A lower bound worked in full for borylcyclobutadiene (C₄H₅B), (4e, 4o)

The model geometry is planar Cs, with these bond lengths in Å: C1–C2 1.33; C1–C4 1.58; C2–C3 1.52; C3–C4 1.35; B–C4 1.51; C1–H1 1.07; C2–H2 1.07; C3–H3 1.07; B–H4 1.17; B–H5 1.17. Angles: C4–C1–C2 90°, B–C4–C1 137°, H1–C1–C2 136°, H2–C2–C1 136°, H3–C3–C2 133°, H4–B–C4 119°, H5–B–C4 121°. Dihedral: H4–B–C4–C1 180°. H is the Coulomb Hamiltonian of 4 electrons in the 4 natural orbitals of a ¹A′ CASSCF/cc-pVDZ solution, with 15 inner orbitals (14 a′, 1 a″) kept full.

Orbitals (Cs labels; main atomic weights):
1 (a′): σ(C3–C4); C4 2p 40%, C3 2p 37%
2 (a″): π(C3–C4); C4 2p 49%, C3 2p 41%
3 (a″): π*(C3–C4); C3 2p 56%, C4 2p 38%
4 (a′): σ*(C3–C4); C4 2p 30%, C3 2p 26%, C3 2s 21%

With E_pq = Σ_σ a†_pσ a_qσ, and leaving out the constant energy of the nuclei and inner orbitals, H = Σ h_pq E_pq + ½ Σ (pq|rs)(E_pq E_rs − δ_qr E_ps). The integrals below, rounded to whole millihartrees (mEh), define this finite model, whose lower bounds say nothing about the continuum. Those not related to them by permutation symmetry are zero.
h₁₁ = −2359, h₂₂ = −1725, h₃₃ = −1531, h₄₄ = −1269, h₁₄ = 1, h₂₃ = 13
(11|11) = 715, (22|22) = 431, (33|33) = 485, (44|44) = 696, (11|22) = 487, (11|33) = 498, (11|44) = 679, (22|33) = 443, (22|44) = 493, (33|44) = 522
(12|12) = 47, (13|13) = 18, (14|14) = 154, (23|23) = 132, (24|24) = 29, (34|34) = 43
(11|14) = 11, (11|23) = −18, (12|13) = −9, (12|24) = −1, (12|34) = −40, (13|24) = −21, (13|34) = 10, (14|22) = −8, (14|23) = −109, (14|33) = 20, (14|44) = 6, (22|23) = 7, (23|33) = −25, (23|44) = −12, (24|34) = −2

Enclose its lowest singlet energy E by a trial state and a certificate short enough to check.

Energy bounds are rounded outwards (lower ones down, upper ones up), and floors on eigenvalues and the certificate's constant are rounded down. Gaps come from the printed energies.

The determinant Φ with occupations |2200⟩ has E₀ = 2h₁₁ + 2h₂₂ + (11|11) + (22|22) + 4(11|22) − 2(12|12) = −5168. These orthogonal functions have its spin:
E₃₂²Φ/2, with coupling to Φ (23|23) = 132, lies −2h₂₂ + 2h₃₃ − (22|22) + (33|33) − 4(11|22) + 4(11|33) + 2(12|12) − 2(13|13) = 544 above it
E₃₂E₄₁Φ, with squared norm 4 and coupling to Φ −2(13|24) + 4(14|23) = −394
E₄₁²Φ/2, with coupling to Φ (14|14) = 154
E₃₁²E₄₂²Φ/4, with coupling to Φ 0
On Φ and these, H − E₀ has the lower triangle [0; 132, 544; −394, −356, 6494; 154, 0, −356, 2221; 0, 154, −394, 132, 2751]. The coefficients 1, −0.2, 0.05, −0.06, 0.02 give E ≤ −5168 − 56.6698/1.054 ≤ −5221.76. Full CI, which is numerically exact, gives E ≤ −5224.549, so the correlation energy E₀ − E is 56.549 mEh.

On 4 electrons, H is a sum over pairs of K = (h + h′)/3 + v, where h and h′ act on the pair's two electrons and v is their repulsion. A singlet has on average 3 singlet and 3 triplet pairs. Each costs at least K's lowest eigenvalue for its spin (the D condition). The normalized pair 11 has 2×(−2359)/3 + 715 = −857.7, and 12 has (−2359 − 1725)/3 + 487 ± 47. Here are K's blocks, as rounded lower triangles, each with a floor on its eigenvalues that was proved by exact elimination.
Singlet 11, 14, 22, 23, 33, 44: [−857.7; 16.0, −376.3; 47.0, −1.4, −719.0; −12.7, −61.0, 16.0, −510.3; 18.0, 14.1, 132.0, −29.2, −535.7; 154.0, 9.0, 29.0, −2.8, 43.0, −150.0] ≥ −901.4
Singlet 12, 13, 24, 34: [−827.3; −22.7, −780.7; −8.7, −149.0, −476.0; −130.0, 30.3, −9.7, −368.3] ≥ −872.0
Triplet 12, 13, 24, 34: [−921.3; −4.7, −816.7; 6.7, 69.0, −534.0; 88.0, −10.3, −5.7, −454.3] ≥ −937.7
Triplet 14, 23: [−684.3; −19.0, −774.3] ≥ −778.2
So E ≥ −3×901.4 − 3×937.7 = −5517.3, a gap of 518% of the correlation energy.

Holes give the Q condition. The full shell has the Fock elements F₁₁ = −2359 + 715 + 2×487 − 47 + 2×498 − 18 + 2×679 − 154 = 1465, F₂₂ = −1725 + 431 + 2×487 − 47 + 2×443 − 132 + 2×493 − 29 = 1344, F₃₃ = −1531 + 485 + 2×498 − 18 + 2×443 − 132 + 2×522 − 43 = 1687, F₄₄ = −1269 + 696 + 2×679 − 154 + 2×493 − 29 + 2×522 − 43 = 2589, F₁₄ = 33 and F₂₃ = −54, and the energy tr(h + F) = 201. Its 4 holes have −F for h and the same repulsion, and form 3 singlet and 3 triplet pairs.
Singlet 11, 14, 22, 23, 33, 44: [−261.7; 0, −518.3; 47.0, −1.4, −465.0; −12.7, −61.0, 35.4, −435.3; 18.0, 14.1, 132.0, −9.9, −639.7; 154.0, −7.1, 29.0, −2.8, 43.0, −1030.0] ≥ −1063.6
Singlet 12, 13, 24, 34: [−402.3; −9.0, −534.7; −20.0, −149.0, −789.0; −130.0, 19.0, 4.0, −860.3] ≥ −896.1
Triplet 12, 13, 24, 34: [−496.3; 9.0, −570.7; 18.0, 69.0, −847.0; 88.0, 1.0, 8.0, −946.3] ≥ −963.2
Triplet 14, 23: [−826.3; −19.0, −699.3] ≥ −829.2
So E ≥ 201 − 3×1063.6 − 3×963.2 = −5879.4, a gap of 1158%.

Subtracting squares first does better. Let γ_pq = ⟨E_pq⟩ and Γ_pq,rs = Σ_στ ⟨a†_pσ a†_qτ a_sτ a_rσ⟩ = Γ_qp,sr = Γ_rs,pq in a real state, so that ⟨H⟩ = Σ h_pq γ_pq + ½ Σ (pr|qs) Γ_pq,rs. ‖B‖² is ⟨B†B⟩ summed over any spin components, P†_pq = a†_p↑a†_q↓ + a†_q↑a†_p↓ (one term if p = q), T†_pq creates a normalized triplet pair, and σ_pq = a†_p σ a_q with Pauli's matrices.
s₁ = ‖T†₁₄‖² = 3 − 1.5γ₁₁ − 1.5γ₄₄ + 0.5Γ₁₄,₁₄ − 0.5Γ₁₄,₄₁
s₂ = ‖E₁₄ − 0.31E₂₃ − 0.17E₃₂ + 0.1E₄₁‖² = 0.01γ₁₁ + 0.0289γ₂₂ + 0.0961γ₃₃ + γ₄₄ + 1.01Γ₁₄,₄₁ + 0.125Γ₂₃,₃₂ + 0.2Γ₁₁,₄₄ − 0.402Γ₁₂,₄₃ − 0.654Γ₁₃,₄₂ + 0.1054Γ₂₂,₃₃
s₃ = ‖P†₁₁ + 0.34P†₂₂ + 0.1P†₃₃ + 0.09P†₄₄‖² = 1.1337 − γ₁₁ − 0.1156γ₂₂ − 0.01γ₃₃ − 0.0081γ₄₄ + 0.5Γ₁₁,₁₁ + 0.0578Γ₂₂,₂₂ + 0.005Γ₃₃,₃₃ + 0.00405Γ₄₄,₄₄ + 0.34Γ₁₁,₂₂ + 0.1Γ₁₁,₃₃ + 0.09Γ₁₁,₄₄ + 0.034Γ₂₂,₃₃ + 0.0306Γ₂₂,₄₄ + 0.009Γ₃₃,₄₄
s₄ = ‖E₁₂ − 0.52E₄₃ − 0.07E₁₃‖² = γ₂₂ + 0.2753γ₃₃ − 0.14γ₂₃ + Γ₁₂,₂₁ + 0.0049Γ₁₃,₃₁ + 0.2704Γ₃₄,₄₃ − 0.14Γ₁₂,₃₁ − 1.04Γ₁₃,₂₄ + 0.0728Γ₁₃,₃₄
s₅ = ‖P†₂₂ + 0.38P†₂₃ + 0.2P†₃₃‖² = 1.3288 − 1.1444γ₂₂ − 0.1844γ₃₃ − 0.912γ₂₃ + 0.5Γ₂₂,₂₂ + 0.1444Γ₂₃,₂₃ + 0.1444Γ₂₃,₃₂ + 0.02Γ₃₃,₃₃ + 0.76Γ₂₂,₂₃ + 0.2Γ₂₂,₃₃ + 0.152Γ₂₃,₃₃
s₆ = ‖σ₁₄ − 0.29σ₂₃ + 0.1σ₃₂ − 0.08σ₄₁‖² = 0.0192γ₁₁ + 0.03γ₂₂ + 0.2523γ₃₃ + 3γ₄₄ − 2.0128Γ₁₄,₁₄ − 1.0064Γ₁₄,₄₁ − 0.1882Γ₂₃,₂₃ − 0.0941Γ₂₃,₃₂ + 0.48Γ₁₁,₄₄ − 0.4928Γ₁₂,₃₄ − 0.2464Γ₁₂,₄₃ + 1.192Γ₁₃,₂₄ + 0.596Γ₁₃,₄₂ + 0.174Γ₂₂,₃₃
s₇ = ‖P†₁₁ + 0.22P†₁₄ − 0.12P†₂₃ + 0.08P†₄₄‖² = 1.132 − 1.0484γ₁₁ − 0.0144γ₂₂ − 0.0144γ₃₃ − 0.0548γ₄₄ − 0.4752γ₁₄ + 0.5Γ₁₁,₁₁ + 0.0484Γ₁₄,₁₄ + 0.0484Γ₁₄,₄₁ + 0.0144Γ₂₃,₂₃ + 0.0144Γ₂₃,₃₂ + 0.0032Γ₄₄,₄₄ + 0.44Γ₁₁,₁₄ − 0.24Γ₁₁,₂₃ + 0.08Γ₁₁,₄₄ − 0.0528Γ₁₄,₂₃ − 0.0528Γ₁₄,₃₂ + 0.0352Γ₁₄,₄₄ − 0.0192Γ₂₃,₄₄
s₈ = ‖E₂₃ + 0.35E₁₄ + 0.17E₃₂ − 0.07E₄₁‖² = 0.0049γ₁₁ + 0.0289γ₂₂ + γ₃₃ + 0.1225γ₄₄ + 0.1274Γ₁₄,₄₁ + 1.0289Γ₂₃,₃₂ − 0.049Γ₁₁,₄₄ − 0.021Γ₁₂,₄₃ + 0.6762Γ₁₃,₄₂ + 0.34Γ₂₂,₃₃
s₉ = ‖E₁₃ − 0.12E₄₃‖² = 1.0144γ₃₃ + Γ₁₃,₃₁ + 0.0144Γ₃₄,₄₃ − 0.24Γ₁₃,₃₄

In ⟨H⟩ − 105.4s₁ − 455s₂ − 132s₃ − 104.4s₄ − 59.3s₅ − 48s₆ − 76s₇ − 99s₈ − 72.5s₉, these coefficients change:
constant: −3×105.4 − 1.1337×132 − 1.3288×59.3 − 1.132×76 ≥ −630.68
γ₁₁: −2359 + 1.5×105.4 − 0.01×455 + 132 − 0.0192×48 + 1.0484×76 − 0.0049×99 ≈ −1995.18
γ₂₂: −1725 − 0.0289×455 + 0.1156×132 − 104.4 + 1.1444×59.3 − 0.03×48 + 0.0144×76 − 0.0289×99 ≈ −1762.63
γ₃₃: −1531 − 0.0961×455 + 0.01×132 − 0.2753×104.4 + 0.1844×59.3 − 0.2523×48 + 0.0144×76 − 99 − 1.0144×72.5 ≈ −1774.77
γ₄₄: −1269 + 1.5×105.4 − 455 + 0.0081×132 − 3×48 + 0.0548×76 − 0.1225×99 ≈ −1716.79
γ₁₄: 2 + 0.4752×76 ≈ 38.12
γ₂₃: 26 + 0.14×104.4 + 0.912×59.3 ≈ 94.7
Γ₁₁,₁₁: 357.5 − 0.5×132 − 0.5×76 = 253.5
Γ₁₂,₂₁: 47 − 104.4 = −57.4
Γ₁₃,₃₁: 18 − 0.0049×104.4 − 72.5 ≈ −55.01
Γ₁₄,₁₄: 679 − 0.5×105.4 + 2.0128×48 − 0.0484×76 ≈ 719.24
Γ₁₄,₄₁: 154 + 0.5×105.4 − 1.01×455 + 1.0064×48 − 0.0484×76 − 0.1274×99 ≈ −220.83
Γ₂₂,₂₂: 215.5 − 0.0578×132 − 0.5×59.3 ≈ 178.22
Γ₂₃,₂₃: 443 − 0.1444×59.3 + 0.1882×48 − 0.0144×76 ≈ 442.38
Γ₂₃,₃₂: 132 − 0.125×455 − 0.1444×59.3 + 0.0941×48 − 0.0144×76 − 1.0289×99 ≈ −31.88
Γ₃₃,₃₃: 242.5 − 0.005×132 − 0.02×59.3 ≈ 240.65
Γ₃₄,₄₃: 43 − 0.2704×104.4 − 0.0144×72.5 ≈ 13.73
Γ₄₄,₄₄: 348 − 0.00405×132 − 0.0032×76 ≈ 347.22
Γ₁₁,₁₄: 22 − 0.44×76 = −11.44
Γ₁₁,₂₂: 47 − 0.34×132 = 2.12
Γ₁₁,₂₃: −18 + 0.24×76 = 0.24
Γ₁₁,₃₃: 18 − 0.1×132 = 4.8
Γ₁₁,₄₄: 154 − 0.2×455 − 0.09×132 − 0.48×48 − 0.08×76 + 0.049×99 ≈ 26.85
Γ₁₂,₃₁: −18 + 0.14×104.4 ≈ −3.38
Γ₁₂,₃₄: −42 + 0.4928×48 ≈ −18.35
Γ₁₂,₄₃: −218 + 0.402×455 + 0.2464×48 + 0.021×99 ≈ −21.18
Γ₁₃,₂₄: −80 + 1.04×104.4 − 1.192×48 = −28.64
Γ₁₃,₃₄: 20 − 0.0728×104.4 + 0.24×72.5 ≈ 29.8
Γ₁₃,₄₂: −218 + 0.654×455 − 0.596×48 − 0.6762×99 ≈ −15.98
Γ₁₄,₂₃: −80 + 0.0528×76 ≈ −75.99
Γ₁₄,₃₂: −42 + 0.0528×76 ≈ −37.99
Γ₁₄,₄₄: 12 − 0.0352×76 ≈ 9.32
Γ₂₂,₂₃: 14 − 0.76×59.3 ≈ −31.07
Γ₂₂,₃₃: 132 − 0.1054×455 − 0.034×132 − 0.2×59.3 − 0.174×48 − 0.34×99 ≈ 25.68
Γ₂₂,₄₄: 29 − 0.0306×132 ≈ 24.96
Γ₂₃,₃₃: −50 − 0.152×59.3 ≈ −59.01
Γ₂₃,₄₄: −4 + 0.0192×76 ≈ −2.54
Γ₃₃,₄₄: 43 − 0.009×132 ≈ 41.81
Sharing each, unrounded, among its equal moments gives new integrals, and a new K.
Singlet 11, 14, 22, 23, 33, 44: [−823.12; 0.89, −738.92; 2.12, −1.41, −818.65; 0.17, −56.99, 0.35, −768.64; 4.80, 14.14, 25.68, −19.41, −701.87; 26.85, 15.58, 24.96, −1.80, 41.81, −450.08] ≥ −825.14
Singlet 12, 13, 24, 34: [−823.00; −3.91, −813.66; −2.65, −22.31, −637.81; −19.76, 41.25, 1.78, −628.13] ≥ −825.11
Triplet 12, 13, 24, 34: [−708.20; −0.53, −703.64; 0.65, −6.33, −695.81; 1.42, −11.45, 5.78, −655.58] ≥ −708.31
Triplet 14, 23: [−297.25; −19.00, −704.88] ≥ −705.77
So E ≥ −630.68 − 3×825.14 − 3×708.31 = −5231.03, a gap of 11%, and with the short trial state −5231.03 ≤ E ≤ −5221.76.

What each square buys, with the weights optimized afresh each time:
square | E ≥ with those up to it | E ≥ with all but it
s₁ | −5435 | −5306.3
s₂ | −5363.1 | −5342.4
s₃ | −5315.7 | −5314.7
s₄ | −5262.8 | −5296.3
s₅ | −5249.7 | −5251.9
s₆ | −5245.0 | −5238.9
s₇ | −5240.7 | −5242.2
s₈ | −5239.8 | −5240.7
s₉ | −5230.7 | −5239.8

A semidefinite program over all squares of aa, a†a† and a†a (DQG) certifies −5226.103 (a gap of 2.7%, in 0.02 s). Adding T1 and T2′, the sums of two squares of cubic operators whose three-electron terms cancel, gives −5224.562 (a gap of 0.023%, in 0.06 s).